Barta bounds for the 4fπ level of OH⁸⁺ at R = 1.5

An electron in ℝ³ has H = −½Δ − 8/r_A − 1/r_B in atomic units, with A and B fixed 1.5 apart. With ξ = (r_A+r_B)/1.5 and η = (r_B−r_A)/1.5, 4fπ is ρe^(iφ)f(ξ)g(η), in cylindrical ρ and φ, where f has no node and g has 2 nodes. We enclose its energy E without any integral.

Bounds are rounded outwards (lower ones down, upper ones up). Gaps come from the printed bounds.

For E = −(8/9)p², 2r_Ar_B(H−E) acts on fg as the sum of
X = −(ξ²−1)∂² − 4ξ∂ + p²(ξ²−1) − 13.5ξ and Y = −(1−η²)∂² + 4η∂ + p²(1−η²) − 10.5η.
X's lowest eigenvalue α and Y's third β grow with p and cancel at 4fπ, so α + β ≥ 0 at some p proves E ≥ −(8/9)p². Barta's inequality, applied between the nodes, keeps them within the ranges of Xf/f and Yg/g for trial functions with the right numbers of nodes. These ratios have poles unless Xf and Yg vanish at the nodes.

From below, take p = 1.7133, t = (ξ−1)/(ξ+1) in [0,1), and f = (ξ+1)^(1.9398) e^(−1.7133ξ)h(t). Then Xf/f has the term (3.4266×3.9398 − 13.5)ξ ≥ 0.00011868, and the rest is −10.5265 − 5.7026t − [t(1−t)²h″ + (2 − 4.9736t − 3.8796t²)h′]/h. Put h = exp(∫v dt) with v = 0.7426. That makes the rest
−12.0117 − 2.5607t + 3.9839t² − 0.5515t³,
whose turning and end values are −12.0117 at t = 0, −12.4436 at 0.35 and −11.1400 at 1. Adding the ξ term's 0.00011868, α ≥ −12.444.
Put g = (η+0.0298)(η−0.7013)exp(∫v dη) with v = ℓ + (η+0.0298)(η−0.7013)(−0.0321 + 0.0072η), where ℓ ≈ 1.3116 + 0.1150η has the least degree that makes Yg vanish at −0.0298 and 0.7013. Then Yg/g = 2.9354 − 10.5η − 2.9354η² − (1−η²)(1.8584 + 0.2842η − 0.0567η² + 0.0088η³ + 0.0033η⁴ − 0.0005η⁵ + (5×10⁻⁵)η⁶) + 4η(1.3122 + 0.1364η − 0.0369η² + 0.0072η³) − (−11.3715 − 5.5389η − 0.4745η² + 0.1381η³ − 0.0288η⁴), the last bracket coming from differentiating the factor (η+0.0298)(η−0.7013). That is
12.4485 + 0.0036η − (1×10⁻⁵)η² − 0.0104η³ − 0.0024η⁴ + 0.0093η⁵ + 0.0033η⁶ − 0.0005η⁷ + (5×10⁻⁵)η⁸,
whose turning and end values are 12.4473 at η = −1, 12.4478 at −0.78, 12.4476 at −0.42, 12.4494 at 0.36, 12.4488 at 0.73 and 12.4514 at 1. So β ≥ 12.447, α + β ≥ 0.003, and E ≥ −(8/9)(1.7133)² ≥ −2.610. Here and below, coefficients are shown rounded, but each step and value uses the exact ones.

From above, take p = 1.65, and f = (ξ+1)^(2.09) e^(−1.65ξ)h(t). Then Xf/f has the term (3.3×4.09 − 13.5)ξ ≤ −0.003, and the rest is −11.077 − 6.458t − [t(1−t)²h″ + (2 − 4.42t − 4.18t²)h′]/h. Put h = exp(∫v dt) with v = 0.75. That makes the rest
−12.577 − 3.706t + 4.26t² − 0.563t³,
whose turning and end values are −12.577 at t = 0, −13.436 at 0.48 and −12.585 at 1. Adding the ξ term's −0.003, α ≤ −12.58.
Put g = (η+0.03)(η−0.7)exp(∫v dη) with v = ℓ + (η+0.03)(η−0.7)(−0.03 + 0.01η), where ℓ ≈ 1.312 + 0.090η has the least degree that makes Yg vanish at −0.03 and 0.7. Then Yg/g = 2.723 − 10.5η − 2.723η² − (1−η²)(1.834 + 0.214η − 0.054η² + 0.018η³ + 0.004η⁴ − 0.0007η⁵ + 0.0001η⁶) + 4η(1.313 + 0.110η − 0.037η² + 0.01η³) − (−11.448 − 5.503η − 0.359η² + 0.133η³ − 0.04η⁴)
= 12.337 + 0.042η − 0.038η² − 0.084η³ + 0.022η⁴ + 0.019η⁵ + 0.003η⁶ − 0.0007η⁷ + 0.0001η⁸,
whose turning and end values are 12.349 at η = −1, 12.318 at −0.55, 12.344 at 0.30 and 12.301 at 1. So β ≤ 12.35, α + β ≤ −0.23, and E ≤ −(8/9)(1.65)² ≤ −2.42.

At p = 1.7133, α's floor −12.444 becomes −16.23 without the coefficient 0.7426. At p = 1.7133, β's floor 12.447 becomes 10.89 with the node −0.0298 at −0.0798, 9.71 with the node −0.0298 at 0.0202, 6.73 with the node 0.7013 at 0.6513, 8.32 with the node 0.7013 at 0.7513, 12.23 without the coefficient −0.0321 and 12.399 without the coefficient 0.0072. Without (ξ+1)^(1.9398), Xf/f would fall like −6.6468ξ and give no bound.

Tuning p, the nodes and the polynomials in the two exponents, of the listed degrees in t and η, gives these bounds on E. It starts from a fit to the finite-difference results below. The slack is how far the floors lie under α and β at the true p.
degrees | lower | upper | gap/(−E) | slack under α, β | time
0, 2 | −3.27 | −2.09 | 45% | 4, 0.1 | 80 ms
0, 3 | −3.24 | −2.10 | 44% | 4, 0.01 | 0.1 s
1, 4 | −2.61 | −2.47 | 5.4% | 0.06, 0.0005 | 0.1 s
1, 5 | −2.61 | −2.47 | 5.4% | 0.06, 3×10⁻⁵ | 0.1 s
2, 6 | −2.6005 | −2.5943 | 0.24% | 0.02, 1×10⁻⁵ | 0.1 s
3, 8 | −2.59721 | −2.59629 | 0.035% | 0.0007, <10⁻⁶ | 0.1 s
4, 10 | −2.597111 | −2.597042 | 0.0027% | 0.0002, <10⁻⁶ | 0.2 s

Finite differences, uncertified, give E ≈ −2.59707 and α = −β ≈ −12.44, with g vanishing at η ≈ −0.030 and 0.701.